Sum-rule bounds on the polarizability of HSiBr

HSiBr lies in the yz plane, with z pointing from Si to Br and H on the +y side. It has Si–H = 1.54 Å, Si–Br = 2.27 Å and ∠HSiBr = 95°. Ĥ is the Coulomb Hamiltonian of 8 electrons (42 more are frozen) in 8 orbitals: 17a′² 6a″² 18a′² 19a′² of Hartree–Fock (RHF) in aug-cc-pVDZ, and the 4 virtual combinations spanning their coupled response to an electric field along y. Its rounded integrals define a finite-basis problem, not the continuum one. Energies are in Eh, with totals counted from E(RHF) = −2861.898 Eh. The Fock levels are 17a′ −0.489 (52% on Br), 6a″ −0.434 (94% on Br), 18a′ −0.433 (83% on Br), 19a′ −0.348 (60% on Si), v₁ 0.133, v₂ 0.232, v₃ 0.259 and v₄ 0.318. Percentages are uncertified weights of orbitals on atoms and, below, of vectors in excitations i → a of the RHF determinant (only the largest are listed).

ψ is the lowest of 924 ¹A′ states (in Cs). An excited state n, at ω above it, has strength s = |⟨n|Y|ψ⟩|², where Y sums the electrons' coordinates. Bound α_yy = 2Σs/ω in atomic units, from the sums m_k = Σsωᵏ, which are expectation values in ψ, and a sharp floor under ω. Bounds are rounded outwards. Widths are taken from the printed bounds; other table entries, intermediate steps and diagnostics use unrounded values.

Y takes ψ into 923 excited ¹A′ states, as 19% 19a′ → v₁, 16% 17a′ → v₁ and 16% 6a″ → v₄. The lowest (97% 19a′ → v₁) has ω ≥ Δ = 0.283. Both ψ and Δ come from an untimed diagonalization, and are then verified. The sums are m₀ = 9.80812, m₁ = 4.57163, m₂ = 2.23315 and m₃ = 1.13312. Putting every ω at Δ gives Unsöld's α_yy ≤ 2m₀/Δ = 19.616/0.283 ≈ 69.4. The mean is a₁ = m₁/m₀ = 0.46611, so by convexity α_yy ≥ 19.616/0.46611 ≈ 42.0. With the variance b₁² = m₂/m₀ − a₁² ≈ 0.01043, the worst case is a 2×2 matrix with elements a₁, b₁ and a* that has one level at Δ. That needs a* = 0.283 + 0.01043/(0.46611 − 0.283) ≈ 0.3400, so α_yy ≤ 19.616/(0.46611 − 0.01043/0.3400) ≈ 45.1. From m₃ the true element is a₂ ≈ 0.4356, and 19.616/(0.46611 − 0.01043/0.4356) ≈ 44.36 is a lower bound again. In general the sums through m_2k fix k Lanczos steps, and α_yy = 2m₀/(a₁ − b₁²/(a₂ − b₂²/…)). As the derivatives of 1/ω alternate in sign, this is too low when cut off after a_k (Gauss), and too high when closed by the a* that puts a pole at Δ (Radau):
k | a_k | b_k | a* | α_yy ≥ | ≤ | width/middle
1 | 0.4661 | 0.1021 | 0.3400 | 42.0 | 45.1 | 7.1%
2 | 0.4356 | 0.1906 | 0.6629 | 44.36 | 44.72 | 0.81%
3 | 1.234 | 0.5131 | 0.7442 | 44.539 | 44.618 | 0.18%
4 | 1.007 | 0.4318 | 0.9925 | 44.590 | 44.608 | 0.040%
5 | 1.212 | 0.5307 | 1.563 | 44.6035 | 44.6065 | 0.0067%

The 5 steps take 6 ms. At k = 2, Gauss puts the rounded strengths 4.179 at 0.348 and 5.629 at 0.554, and Radau 1.952 at 0.283, 7.580 at 0.502 and 0.276 at 0.780. The uncertified spectrum's main lines are 1.50 at 0.283 (97% 19a′ → v₁), 2.09 at 0.417 (55% 19a′ → v₃) and 3.29 at 0.563 (43% 17a′ → v₃). Radau's pole at Δ gives 31% of its bound, and the real level 24% of α_yy. The upper side has 31% of the unrounded slack. The oscillator strengths sum to 2m₁ = 9.14, against 8 active electrons, and Kirkwood's continuum formula 4m₀²/8 = 48.10 is no lower bound here: it exceeds the upper one.

For comparison, coupled Hartree–Fock with all electrons and all of aug-cc-pVDZ gives α_yy = 46.9 (uncertified). At a frequency ν < 0.283, 2/ω becomes 1/(ω − ν) + 1/(ω + ν). At k = 5, the ν² coefficient of α_yy lies in [284.06, 284.64], and α_yy(ν) in:
ν | k = 1 | k = 2 | k = 5
0.085 | [43.5, 47.5] | [46.38, 46.99] | [46.7893, 46.7983]
0.17 | [48.5, 57.8] | [54.0, 56.5] | [55.638, 55.732]
0.25 | [59.0, 112.0] | [75.3, 103.8] | [92.0, 96.4]

Changing Si–Br from 2.27 Å, with new orbitals:
Si–Br | Δ | m₀ | a₁ | b₁ | α_yy at k = 1 | at k = 5
2.00 Å | 0.261 | 9.602 | 0.4657 | 0.114 | [41.2, 45.2] | [44.5515, 44.5560]
2.70 Å | 0.303 | 10.02 | 0.4593 | 0.0917 | [43.6, 46.0] | [45.5437, 45.5462]
3.10 Å | 0.298 | 10.08 | 0.4462 | 0.0875 | [45.2, 47.6] | [46.9497, 46.9524]
3.60 Å | 0.268 | 10.05 | 0.4295 | 0.0904 | [46.8, 49.8] | [48.7818, 48.7862]

So α_yy rises at each step from 2.00 Å to 3.60 Å.